Sums of squares for a spin-½ chain with XXZ, ZXX, YY and Z terms

Each site n ∈ ℤ has a spin ½, with Pauli matrices Xₙ, Yₙ, Zₙ, and

H = Σₙ [XₙXₙ₊₁Zₙ₊₂ + ZₙXₙ₊₁Xₙ₊₂ + YₙYₙ₊₁ − 0.25 Zₙ].

Bound the ground-state energy per site, e, by writing H as a constant plus squares.

Bounds are rounded outwards (lower ones down, upper ones up), but values after ≈ are rounded to the nearest. Gaps come from the printed numbers.

Term by term, e ≥ −3.25. Anticommuting terms do better, with a term shared among its translates where that helps: (Z₁X₂X₃ + Y₃Y₄ − 0.25Z₃)² = 2.0625 and ((1/3)X₁X₂Z₃ + (1/3)X₂X₃Z₄ + (1/3)X₃X₄Z₅)² = 1/3, so e ≥ −√2.0625 − √(1/3) ≥ −2.014.

A square A†A has a nonnegative mean, and a Pauli string's lies in [−1, 1]. Write ≃ for equality once summed over translates.
A = 12 − 2Z₃ + X₂X₃ + 7Y₃Y₄ + Y₁Y₃ + 3X₁X₂Z₃ + 5Z₁X₂X₃ + 2Z₂X₃X₄ + 2Z₃X₄X₅ has A†A = 241 + 10Z₁ − 48Z₃ − 12X₁X₂ + 24X₂X₃ + 168Y₃Y₄ − 8X₄X₅ + 54Y₁Y₃ + 14Y₁Y₄ + 82X₁X₂Z₃ + 126Z₁X₂X₃ + 48Z₂X₃X₄ − 28Z₂Z₃Z₄ + 28X₃Z₄X₅ + 48Z₃X₄X₅ + 12X₁Y₂Y₃X₄ + 12X₁X₂X₄X₅ ≃ 241 − 38Z₁ + 4X₁X₂ + 168Y₁Y₂ + 54Y₁Y₃ + 14Y₁Y₄ + 82X₁X₂Z₃ + 28X₁Z₂X₃ + 222Z₁X₂X₃ − 28Z₁Z₂Z₃ + 12X₁Y₂Y₃X₄ + 12X₁X₂X₄X₅.
B = 4 − Z₃ − 3Y₂Y₃ + 2Y₃Y₄ − 2Y₁Y₃ + 3X₁X₂Z₃ + 3X₂X₃Z₄ + 2X₃X₄Z₅ − Z₃X₄X₅ has B†B ≃ 57 − 8Z₁ − 4X₁X₂ + 4Y₁Y₂ − 32Y₁Y₃ − 8Y₁Y₄ + 64X₁X₂Z₃ − 10X₁Z₂X₃ − 20Z₁X₂X₃ + 10Z₁Z₂Z₃ − 6X₁Y₂Y₃X₄ − 6X₁X₂X₄X₅.
C = 1 − Y₂Y₃ − Y₁Y₃ + X₂X₃Z₄ + Z₂X₃X₄ has C†C = 5 + 2Y₁Y₂ − 2Y₂Y₃ − 2Y₁Y₃ + 2Y₂Y₄ + 2X₂X₃Z₄ − 2X₂Z₃X₄ + 2Z₂X₃X₄ + 2Z₂Z₃Z₄ ≃ 5 + 2X₁X₂Z₃ − 2X₁Z₂X₃ + 2Z₁X₂X₃ + 2Z₁Z₂Z₃.
The summand of H is then ≃ (1/200) A†A + (1/120) B†B + (17/600) C†C − 1093/600 + (1/150) Z₁ + (1/75) X₁X₂ + (19/150) Y₁Y₂ − (1/300) Y₁Y₃ − (1/300) Y₁Y₄ − (1/100) X₁Y₂Y₃X₄ − (1/100) X₁X₂X₄X₅, so e ≥ −399/200 ≈ −1.9950, after subtracting the sizes of the leftover strings.

Matrix-product states of bond dimension χ give e ≤ −1.535 (χ = 2), −1.630 (χ = 4), −1.666 (χ = 8) and −1.671 (χ = 16 to 32). From its unrounded means, the best has ⟨A†A⟩ = 25.29, ⟨B†B⟩ = 9.5 and ⟨C†C⟩ = 1.3. With their weights these contribute 0.126 + 0.079 + 0.037 = 0.242 to its excess of about 0.324 over −399/200, and the leftover strings the rest. The best product state found has −1.016, which puts the correlation energy at about 0.655. Gaps to −1.671 below are fractions of that.

A semidefinite program finds the best squares built from all strings, of limited length, in a window of sites, with leftover terms of H bounded by their size:

most factors | most sites spanned | window | strings | e ≥ | gap | time
1 | 1 | 4 | 13 | −3.022 | 206% | 0.02 s
1 | 1 | 12 | 37 | −3.020 | 206% | 0.03 s
2 | 2 | 4 | 40 | −2.133 | 71% | 0.03 s
2 | 2 | 10 | 112 | −1.984 | 48% | 0.1 s
2 | 3 | 6 | 100 | −1.889 | 33% | 0.1 s
3 | 3 | 4 | 112 | −1.887 | 33% | 0.08 s
3 | 3 | 6 | 208 | −1.882 | 32% | 0.5 s
2 | 3 | 10 | 184 | −1.837 | 25% | 0.5 s
3 | 3 | 8 | 304 | −1.769 | 15% | 4 s
3 | 4 | 6 | 397 | −1.882 | 32% | 3 s

So −1.769 ≤ e ≤ −1.671. The lower bound comes from the row (3, 3, 8), by a separate certificate that is not printed. The row (2, 3, 10) falls from −1.837 to −1.882 when the squares may not use Xₙ anywhere, −1.860 without ZₙYₙ₊₁, −1.860 without YₙZₙ₊₁, −1.860 without ZₙXₙ₊₁, −1.860 without XₙZₙ₊₁, −1.851 without YₙXₙ₊₁, −1.851 without XₙYₙ₊₁ and −1.848 without Zₙ. Other strings, which it uses no more than these, were not tested.

uncertified mean | best row's optimum | trial state
XₙXₙ₊₁Zₙ₊₂ | −0.509 | −0.466
ZₙXₙ₊₁Xₙ₊₂ | −0.509 | −0.466
YₙYₙ₊₁ | −0.712 | −0.689
Zₙ | 0.149 | 0.204
XₙXₙ₊₁ | −0.122 | −0.177
YₙYₙ₊₂ | 0.459 | 0.433
YₙYₙ₊₃ | −0.204 | −0.206
XₙZₙ₊₁Xₙ₊₂ | 0.500 | 0.446
ZₙZₙ₊₁Zₙ₊₂ | −0.510 | −0.474